The Neumann gap of a polyomino of 23 squares

A B · · · · ·
· C · D · · ·
E F G H · · ·
· I J K L M ·
N O P Q R S T
U · V W · · ·

With ∂ψ/∂n = 0 on the boundary of these 23 unit squares, the continuum −∇² has λ₁ = 0. Bound λ₂. Where does the comparison with a graph lose?

Bounds are rounded outwards (lower ones down, upper ones up). Widths come from the printed bounds.

Let m be the mean of ψ on a square. Over adjacent pairs, Σ(m − m′)² ≤ ∫|∇ψ|², and the variance within the squares is at most ∫|∇ψ|²/π². Adding the variances between and within them gives 1/λ₂ ≤ 1/a + 1/π², where a is the gap of the squares' graph Laplacian.

Dropping FI, HK, OP, PQ, QR, RS and VW leaves a tree. Join every pair of squares by its path. By Cauchy–Schwarz, 23/a is at most the largest total length of the paths through one link.

link | smaller side | sizes | each side's summed distances to it | total length
GJ | ABCDEFGH | 8, 15 | 15, 36 | 8×15 + 15×15 + 8×36 = 633
JK | KLMQRSTW | 8, 15 | 15, 36 | 8×15 + 15×15 + 8×36 = 633
FG | ABCEF | 5, 18 | 7, 54 | 5×18 + 18×7 + 5×54 = 486
KL | LMRST | 5, 18 | 7, 54 | 5×18 + 18×7 + 5×54 = 486
IJ | INOU | 4, 19 | 6, 49 | 4×19 + 19×6 + 4×49 = 386
CF | ABC | 3, 20 | 3, 73 | 3×20 + 20×3 + 3×73 = 339
LM | MST | 3, 20 | 3, 73 | 3×20 + 20×3 + 3×73 = 339
IO | NOU | 3, 20 | 3, 68 | 3×20 + 20×3 + 3×68 = 324
BC | AB | 2, 21 | 1, 93 | 2×21 + 21×1 + 2×93 = 249
MS | ST | 2, 21 | 1, 93 | 2×21 + 21×1 + 2×93 = 249
NO | NU | 2, 21 | 1, 88 | 2×21 + 21×1 + 2×88 = 239
GH | DH | 2, 21 | 1, 63 | 2×21 + 21×1 + 2×63 = 189
KQ | QW | 2, 21 | 1, 63 | 2×21 + 21×1 + 2×63 = 189
JP | PV | 2, 21 | 1, 56 | 2×21 + 21×1 + 2×56 = 175
AB | A | 1, 22 | 0, 114 | 22 + 114 = 136
ST | T | 1, 22 | 0, 114 | 22 + 114 = 136
NU | U | 1, 22 | 0, 109 | 22 + 109 = 131
DH | D | 1, 22 | 0, 84 | 22 + 84 = 106
QW | W | 1, 22 | 0, 84 | 22 + 84 = 106
EF | E | 1, 22 | 0, 78 | 22 + 78 = 100
LR | R | 1, 22 | 0, 78 | 22 + 78 = 100
PV | V | 1, 22 | 0, 77 | 22 + 77 = 99

So a ≥ 23/633 and λ₂ ≥ 0.0362. The full Laplacian has the diagonal (1, 2, 2, 1, 1, 4, 3, 3, 3, 4, 4, 3, 2, 2, 3, 4, 4, 3, 3, 1, 1, 2, 2). With 0.136 taken off it, the pivots are 0.864, 0.707, 0.449, 0.864, 0.864, 0.478, 0.773, 0.413, −22.6, 5.08, 3.27, 2.56, 1.47, 1.86, 2.27, 3.32, 3.21, 1.95, 1.32, 0.108, 0.187, 1.47, 0.026. Only I's is negative, so a > 0.136 and λ₂ ≥ 0.134. From above, try a bilinear ψ with these corner values:

 23  23  22   ·   ·   ·   ·   ·
 24  20  19  −1   0   ·   ·   ·
 10  11   9   0  −1   ·   ·   ·
 10   7   3  −1  −5 −11 −13   ·
  1   1   0  −3  −7 −11 −14 −15
  1   0  −3  −5  −7 −11 −14 −15
  0   0  −5  −5  −6   ·   ·   ·

Summed from A to W, ∫|∇ψ|² = (46 + 60 + 556 + 4 + 46 + 208 + 352 + 84 + 168 + 112 + 120 + 160 + 40 + 4 + 52 + 76 + 64 + 96 + 54 + 6 + 4 + 16 + 16)/6 = 1172/3, ∫ψ² = (18244 + 15906 + 8110 + 10 + 3268 + 2128 + 442 + 150 + 354 + 58 + 636 + 2680 + 5422 + 22 + 34 + 310 + 1120 + 2964 + 5652 + 7572 + 4 + 736 + 1198)/36 = 19255/9 and ∫ψ = −1/2. Without its mean, ψ gives λ₂ ≤ 0.183. On triangles of diameter h, Crouzeix–Raviart elements with Liu's correction, and conforming linear ones, give these lower and upper bounds:

h | edges | lower | upper | width/upper | time
1 | 155 | 0.146 | 0.184 | 21% | 10 ms
1/2 | 586 | 0.156 | 0.171 | 8.8% | 20 ms
1/4 | 2276 | 0.1603 | 0.1661 | 3.5% | 50 ms
1/8 | 8968 | 0.1620 | 0.1643 | 1.4% | 0.4 s (also bounding λ₃ to λ₆)

Test each step on an accurate normalized trial state, of energy 0.1631 (uncertified). Its Σ(m − m′)² is 0.137, which is 84% of that energy. Its means carry 98.8% of the norm, and their Rayleigh quotient on the graph is 0.139, against a ≈ 0.136. The largest jumps in m are 0.17 at CF, 0.13 at BC, 0.11 at FI and 0.11 at FG.